Bottom of the lowest band, from local energies, in a tetragonal lattice with space group P422

A particle in the infinite continuum has H = −∇² + V, where

V = 2 C₁ + C₂ − C₃
C₁ = cos z
C₂ = cos x + cos y
C₃ = sin 2x sin y sin z − sin x sin 2y sin z

The coordinates are the phases bᵢ·r of the cell's reciprocal basis, so ∇² = ∂x² + ∂y² + 0.75∂z², with energies in units of ħ²b₁²/2m. Reciprocal vectors G = (h, j, l) have integer entries, and |G|² = h² + j² + 0.75l². Bound the least energy E₀, which is measured from V's mean.

Bounds are rounded outwards (lower ones down, upper ones up). Percentages come from the printed numbers.

Term by term V ≥ −(2×1 + 1×2 + 1×2) = −6, and subdividing the cell proves V ≥ v = −4.01. To improve on E₀ ≥ −4.01, write H = (∇ + ∇S)†·(∇ + ∇S) + ε, with S real and periodic. Here ε = V + ∇²S − |∇S|² is the local energy of exp(−S). The first term is nonnegative and annihilates exp(−S), so min ε ≤ E₀ ≤ max ε (Barta).

Build S from C₁, C₂ and C₃. Each symmetrized wave C below has −∇²C = tC, so its coefficient in ∇Cᵢ·∇Cⱼ is that in CᵢCⱼ times (tᵢ + tⱼ − t)/2.

wave | t | size at most
C₁ | 0.75 | 1
C₂ | 1 | 2
C₃ | 5.75 | 2
C₄ = cos x cos z + cos y cos z | 1.75 | 2
C₅ = cos x cos y | 2 | 1
C₆ = cos 2z | 3 | 1
C₇ = cos 2x + cos 2y | 4 | 2
C₈ = cos x cos y cos 2z | 5 | 1
C₉ = cos 2x cos 2z + cos 2y cos 2z | 7 | 2
C₁₀ = sin 2x sin y sin 2z − sin x sin 2y sin 2z | 8 | 2
C₁₁ = cos 3x cos y + cos x cos 3y | 10 | 2
C₁₂ = sin 3x sin y sin z − sin x sin 3y sin z | 10.75 | 2
C₁₃ = cos 3x cos y cos 2z + cos x cos 3y cos 2z | 13 | 2
C₁₄ = cos 4x + cos 4y | 16 | 2
C₁₅ = cos 3x cos 3y | 18 | 1
C₁₆ = cos 4x cos 2z + cos 4y cos 2z | 19 | 2
C₁₇ = cos 4x cos 2y + cos 2x cos 4y | 20 | 2
C₁₈ = cos 3x cos 3y cos 2z | 21 | 1
C₁₉ = cos 4x cos 2y cos 2z + cos 2x cos 4y cos 2z | 23 | 2

C₁² = 1/2 + (1/2) C₆, so |∇C₁|² = 3/8 − (3/8) C₆
C₁C₂ = C₄, so ∇C₁·∇C₂ = 0
C₁C₃ = (1/2) C₁₀, so ∇C₁·∇C₃ = −(3/8) C₁₀
C₂² = 1 + 2 C₅ + (1/2) C₇, so |∇C₂|² = 1 − (1/2) C₇
C₂C₃ = (1/2) C₁₂, so ∇C₂·∇C₃ = −C₁₂
C₃² = 1/4 − (1/4) C₅ − (1/4) C₆ − (1/8) C₇ + (1/4) C₈ + (1/8) C₉ + (1/4) C₁₁ − (1/4) C₁₃ − (1/8) C₁₄ − (1/4) C₁₅ + (1/8) C₁₆ + (1/8) C₁₇ + (1/4) C₁₈ − (1/8) C₁₉, so |∇C₃|² = 23/16 − (19/16) C₅ − (17/16) C₆ − (15/32) C₇ + (13/16) C₈ + (9/32) C₉ + (3/16) C₁₁ + (3/16) C₁₃ + (9/32) C₁₄ + (13/16) C₁₅ − (15/32) C₁₆ − (17/32) C₁₇ − (19/16) C₁₈ + (23/32) C₁₉

For S = s₁C₁ + s₂C₂ + s₃C₃, ε has mean −0.375 s₁² − s₂² − 1.4375 s₃², and its terms include C₁ times 2 − 0.75 s₁, C₂ times 1 − s₂ and C₃ times −1 − 5.75 s₃.

The coefficients 8/3, 1 and −4/23 would make ∇²S cancel V. Tuned for a term-by-term estimate, S = 0.33 C₁ + 0.33 C₂ − 0.17 C₃ gives
ε = −0.19128125 + 1.7525 C₁ + 0.67 C₂ − 0.0225 C₃ + 0.03431875 C₅ + 0.07154375 C₆ + 0.067996875 C₇ − 0.02348125 C₈ − 0.008128125 C₉ − 0.042075 C₁₀ − 0.00541875 C₁₁ − 0.1122 C₁₂ − 0.00541875 C₁₃ − 0.008128125 C₁₄ − 0.02348125 C₁₅ + 0.013546875 C₁₆ + 0.015353125 C₁₇ + 0.03431875 C₁₈ − 0.020771875 C₁₉.
The waves add up to at most 3.923 in size, so E₀ ≥ −4.12, which is no better than v.

Tuned for the true minimum, S = C₁ + 0.56 C₂ − 0.1 C₃ gives
ε = −0.702975 + 1.25 C₁ + 0.44 C₂ − 0.425 C₃ + 0.011875 C₅ + 0.385625 C₆ + 0.1614875 C₇ − 0.008125 C₈ − 0.0028125 C₉ − 0.075 C₁₀ − 0.001875 C₁₁ − 0.112 C₁₂ − 0.001875 C₁₃ − 0.0028125 C₁₄ − 0.008125 C₁₅ + 0.0046875 C₁₆ + 0.0053125 C₁₇ + 0.011875 C₁₈ − 0.0071875 C₁₉.
Subdivision proves −2.22 ≤ ε ≤ 2.2 everywhere.

Since min ε is concave in S, it can be maximized numerically, and then proved by subdivision. The listed waves join S in order of their terms' sizes in the last ε above. The shortfall is measured from the upper end of −1.95149 ≤ E₀ ≤ −1.95148, which Ritz's method and a Schur complement give in 463 fully symmetric functions (the ground state is positive, so it has that symmetry).

waves in S | rounded coefficients of C₁, C₂, C₃ | E₀ ≥ | relative shortfall | time
C₁, C₂ and C₃ | 1.0, 0.56, −0.10 | −2.22 | 14% | 0.4 s
+ C₆, C₇ | 1.3, 0.66, −0.12 | −2.10 | 7.6% | 1.3 s
+ C₁₀, C₁₂, C₁₉ | 1.3, 0.72, −0.14 | −2.043 | 4.7% | 6.5 s
+ C₅, C₈, C₁₆, C₁₇, C₁₈ | 1.3, 0.71, −0.14 | −2.030 | 4.0% | 0.8 s
+ C₄, C₉, C₁₁, C₁₃, C₁₄, C₁₅ | 1.3, 0.73, −0.14 | −2.008 | 2.9% | 1.1 s
+ 19 more from the previous row's ε | 1.5, 0.81, −0.15 | −1.9611 | 0.49% | 2.2 s

Second-order perturbation theory gives −2²×(1/2)/0.75 − 1²×1/1 − 1²×(1/4)/5.75 ≈ −3.710, which is provably too low, by about 90% of |E₀|.

Scale V by λ, and compare the first row's bound and relative shortfall with those of the Schur complement on the 14 functions of least t, which lowers λV among the rest to a floor proved afresh for each λ. Barta's bounds use the unrounded coefficients.

λ | E₀ at most | floor of λV | rounded coefficients in S | Barta | Schur
0.25 | −0.206173 | −1.01 | 0.44, 0.21, −0.037 | −0.306 (48%) | −0.206200 (0.013%)
1 | −1.95148 | −4.01 | 1.0, 0.56, −0.10 | −2.22 (14%) | −1.9565 (0.26%)
4 | −11.63 | −16.1 | 2.2, 1.3, −0.23 | −11.95 (2.8%) | −12.8 (10%)
16 | −55.06 | −64.1 | 4.5, 2.7, −0.50 | −55.39 (0.60%) | −68.7 (25%)

Barta's bound is the higher only at λ = 4 and 16.